Building the Kantorovich potential of three electrons on 6 sites of a square lattice

A finite lattice model has three electrons, at most one per site. The sites are A (0,0), B (2,0), C (0,1), D (1,1), E (1,2), F (2,2):

  A   B
  C D
    E F

The Coulomb pair energy 60/r is rounded to w = 60, 42, 30, 27, 21 at squared distances r² = 1, 2, 4, 5, 8. The mean occupations are ρ = A 0.3, B 0.3, C 0.6, D 0.9, E 0.6, F 0.3. A plan is a mixture of configurations (lists of occupied sites) with these means, and V is the least mean repulsion of any plan. No quantum state with these occupations has less.

The pair energies are
   B  C  D  E  F
A 30 60 42 27 21
B    27 42 27 30
C       60 42 27
D          60 42
E             60

Given any potential u on the sites, call a configuration's repulsion minus its sum of u its net energy. If c is the lowest of the 20 net energies, averaging gives V ≥ c + Σ u_i ρ_i. Start from the Hartree potential Σ_{j≠i} w_ij ρ_j, rounded: u = A 105, B 88, C 113, D 110, E 113, F 105. The lowest are ABE, BCF, with c = 84 − 105 − 88 − 113 = −222, so V ≥ −222 + 324 = 102.

If every lowest configuration has at most k electrons in a set S, but ρ(S) > k, raising u on S by δ gains δ(ρ(S) − k), until a fuller configuration ties. Each step scans many sets for an S with a large gain. It lists the configurations that are lowest, then one that ties with them soonest and its present net energy.
1. S = CD has ρ = 1.5 but gets at most 1 from ABE, BCF. CDF has 2 there, at 129 − 113 − 110 − 105 = −199, so δ = 23. Now u = (105, 88, 136, 133, 113, 105), c = −245, V ≥ 113.5.
2. S = DE has ρ = 1.5 but gets at most 1 from BCF, CDF. ADE has 2 there, at 129 − 105 − 133 − 113 = −222, so δ = 23. Now u = (105, 88, 136, 156, 136, 105), c = −268, V ≥ 125.
3. S = BD has ρ = 1.2 but gets 1 from ADE, CDF. BCD has 2 there, at 129 − 88 − 136 − 156 = −251, so δ = 17. Now u = (105, 105, 136, 173, 136, 105), c = −285, V ≥ 128.4.
4. S = CE has ρ = 1.2 but gets 1 from ADE, BCD, BDE, CDF. CDE has 2 there, at 162 − 136 − 173 − 136 = −283, so δ = 2. Now u = (105, 105, 138, 173, 138, 105), c = −287, V ≥ 128.8.
5. S = ABCEF has ρ = 2.1 but gets 2 from ADE, BCD, BDE, CDE, CDF. BCE has 3 there, at 96 − 105 − 138 − 138 = −285, so δ = 2. Now u = (107, 107, 140, 173, 140, 107), c = −291, V ≥ 129.

The lowest configurations can now be mixed into ρ, and such a plan attains the bound:
probability | configuration | repulsion | sum of u
0.3 | ADE | 42 + 27 + 60 = 129 | 420
0.3 | CDF | 60 + 27 + 42 = 129 | 420
0.1 | BCD | 27 + 42 + 60 = 129 | 420
0.1 | BCE | 27 + 27 + 42 = 96 | 387
0.1 | BDE | 42 + 27 + 60 = 129 | 420
0.1 | CDE | 60 + 42 + 60 = 162 | 453
Hence V = 0.3·129 + 0.3·129 + 0.1·129 + 0.1·96 + 0.1·129 + 0.1·162 = 129, which is 33.27 below the mean field, Σ_{i<j} w_ij ρ_i ρ_j = 162.27. Relative to that 33.27, the gap was 81% initially, 47% after step 1, 1.8% after step 3 and 0.60% after step 4.

A state with this density exceeds V by its mean net energy above c. The next configurations are ADF (9 above), ABD (18 above), BDF (18 above), ABE (21 above), BCF (21 above) and ACD (33 above), which ties with three others. So any state with this density, quantum or classical, whose repulsion is at most 129.9 has at least 90% of its probability on the six lowest ones.